Moment hierarchy for the spin-1/2 Heisenberg model on the bond-decorated trellis lattice, J = (−0.2, 1, 0.5)

Spins 1/2 sit on the infinite trellis lattice with an extra site on every bond. Its 2D cell has seven sites (A1, A2, B1, B2, C1, C2, D), and B2(1,0) is B2 shifted by (1,0) cells. Each cell's ten bonds form three symmetry classes:
class 1, J₁ = −0.2: A1–B2, A1–B2(1,0), A2–B1, A2–B1(−1,0) (making chains)
class 2, J₂ = 1: A1–C1, A1–C2, A2–C1, A2–C2(−1,0) (making chains)
class 3, J₃ = 0.5: A1–D, A2–D(0,−1) (making three-site paths)
H = Σ J Sᵢ·Sⱼ counts each bond once, with ħ = 1. Bound the ground-state energy per site, e.

Bounds and proved ranges are rounded outwards (lower ends down, upper ends up). Gaps and percentages come from the printed numbers.

Let c₁, c₂, c₃ be the means of ⟨S·S⟩ over each class. Then e = −(4/35)c₁ + (4/7)c₂ + (1/7)c₃. Adding angular momenta shows −c₁ ≥ −1/4 on a bond, 2c₂ ≥ −1 on a two-arm star (A1, C1, C2) and 2c₂ + c₃ ≥ −5/4 on a three-arm star (A1, C1, C2, D). Multiplying by 4/35, 1/7 and 1/7 and summing gives e ≥ −0.3500.

Any state bounds e from above. These repeat a unit along the given cell vectors, perhaps with commuting or disjoint gates on top, so that interval arithmetic can evaluate them on the infinite lattice.
optimized unit | repeated by | e ≤
seven unentangled spins | (1,0) (0,1) | −0.2071
seven spins with 10 commuting gates exp(−iθSᶻSᶻ), one a bond, in local axes | (1,0) (0,1) | −0.2887
one 14-site cluster | (2,0) (1,−1) | −0.2858
two 14-site clusters joined by six 4-site gates | (2,0) (1,−2) | −0.2990

The matrix ⟨P†Q⟩ over any list of operators is positive semidefinite in every state. A ground state averaged over symmetries keeps its energy, so entries can be equated under translations and 4 point operations, and many vanish or coincide by spin symmetries and time reversal. Optimizing over the remaining entries, or moments, is a semidefinite program, whose dual certificate is verified in interval arithmetic. Lists are centred on A1, B1, C1 and D, with 1 included, and reach is the sum of an operator's sites' distances from the centre, in bonds. For example, with A1, B2, C1 as sites 0 to 2, the matrix's real part, summed over components, includes
P \ Q | S₀ | S₁ | S₂ | iS₀×S₁ | iS₀×S₂
S₀ | 3/4 | c₁ | c₂ | −c₁ | −c₂
S₁ | c₁ | 3/4 | ⟨S₁·S₂⟩ | c₁ | 0
S₂ | c₂ | ⟨S₁·S₂⟩ | 3/4 | 0 | c₂
iS₀×S₁ | −c₁ | c₁ | 0 | 3/8 − (1/2)c₁ | (1/2)⟨S₁·S₂⟩
iS₀×S₂ | −c₂ | 0 | c₂ | (1/2)⟨S₁·S₂⟩ | 3/8 − (1/2)c₂

rung | operators added (how many at each centre) | moments | e ≥ | relative gap to −0.2990 | uncertified c₁, c₂, c₃ | seconds
1 | Sᵢ to reach 1 (6+3+3+3) | 12 | −0.6215 | 108% | 0.75, −0.75, −0.75 | <0.1
2 | Sᵢ to reach 4 (38+40+37+43) | 164 | −0.6215 | 108% | 0.75, −0.75, −0.75 | 0.1
3 | Sᵢ·Sⱼ on bonds to reach 3 (10+10+10+10) | 204 | −0.4086 | 37% | 0.25, −0.55, −0.45 | 0.1
4 | Sᵢ×Sⱼ on bonds to reach 5 (30+18+18+18) | 438 | −0.3234 | 8.2% | 0.21, −0.44, −0.35 | 0.3
5 | rank-2 SᵢSⱼ on bonds to reach 3 (10+10+10+10) | 438 | −0.3234 | 8.2% | 0.21, −0.44, −0.35 | 0.4
6 | products of spins two steps apart to reach 2 (45+27+27+27) | 938 | −0.3135 | 4.8% | 0.18, −0.43, −0.32 | 1
7 | three-spin products to reach 2 (40+4+4+4) | 1312 | −0.3095 | 3.5% | 0.19, −0.42, −0.32 | 2
8 | Sᵢ to reach 5 (68+52+49+55); Sᵢ×Sⱼ on bonds to reach 7 (44+45+40+50); three-spin products to reach 5 (60+84+84+84) | 4427 | −0.3077 | 2.9% | 0.19, −0.42, −0.31 | 30
Rank 2 is the symmetric traceless part of the tensor product, and pairs two steps apart get all three products. Three-spin products live on connected triples, as Sᵢ(Sⱼ·Sₖ) and Sᵢ·(Sⱼ×Sₖ). The levels of a two-arm star require 2c₂ ≥ −1, but rungs 1, 2 and 3 have −1.50, −1.50 and −1.10. Rung 4 has −0.88.

Starting from rung 7's −0.3095, each group of operators is either dropped or extended by one shell, and the extensions' gains were used to choose rung 8:
operators | e ≥ if dropped | next reach (how many) | moments | e ≥ if extended
Sᵢ | −0.3169 | 5 (68+52+49+55) | 1894 | −0.3092
Sᵢ·Sⱼ on bonds | −0.3095 | 5 (30+18+18+18) | 1510 | −0.3094
Sᵢ×Sⱼ on bonds | −0.3158 | 7 (44+45+40+50) | 1845 | −0.3091
rank-2 SᵢSⱼ on bonds | −0.3095 | 5 (30+18+18+18) | 1510 | −0.3095
products of spins two steps apart | −0.3121 | 4 (114+90+93+87) | 2596 | −0.3086
three-spin products | −0.3135 | 3 (60+36+36+36) | 1597 | −0.3086
Dropping Sᵢ costs most, 0.0074 or 70% of that rung's gap. Adding Sᵢ·Sⱼ on bonds gained 0.2129 at first, but none of that is lost by dropping them now.

Rung 8 raises the −0.3500 worked out above to −0.3077, with a separate certificate that isn't printed. So −0.3077 ≤ e ≤ −0.2990, which is 0.0919 to 0.1006 below the unentangled state's −0.2071. Quantum Monte Carlo on 896 sites at temperature 1/40 gives an uncertified −0.3006 ± 0.0001, 82% of the way from the lower bound to the upper. Minimizing and maximizing a mean under rung 7 and e ≤ −0.2990 bounds it too.
symmetry-averaged mean | rung 8, uncertified | best trial state | proved range
c₁ | 0.187 | 0.180 | 0.076 to 0.232
c₂ | −0.422 | −0.412 | −0.449 to −0.377
c₃ | −0.314 | −0.299 | −0.427 to −0.175
S·S on A1–A2 (2 steps) | 0.192 | not run | 0.100 to 0.234
S·S on A1–A1(1,0) (2 steps) | 0.133 | not run | −0.060 to 0.213
S·S on A1–B1 (3 steps) | 0.192 | not run | ≥ −0.046
S·S on A1–C1(1,0) (3 steps) | −0.171 | not run | not run
S·S on A1–A2(1,1) (4 steps) | 0.121 | not run | not run

At other values of the spin S, rung 7 and a state with commuting gates, its repeating unit and angles chosen afresh for each row, give these bounds, beside the rung's uncertified means, all divided by S²:
S | e/S² ≥ | e/S² ≤ | relative gap | c₁ | c₂ | c₃ | S·S on A1–A2
1 | −1.0236 | −0.9770 | 4.8% | 0.85 | −1.34 | −1.14 | 0.85
3/2 | −0.9543 | −0.9245 | 3.2% | 0.90 | −1.22 | −1.10 | 0.89
2 | −0.9211 | −0.8994 | 2.4% | 0.93 | −1.16 | −1.07 | 0.92
5/2 | −0.9017 | −0.8847 | 1.9% | 0.94 | −1.12 | −1.06 | 0.93
3 | −0.8890 | −0.8750 | 1.6% | 0.95 | −1.10 | −1.05 | 0.94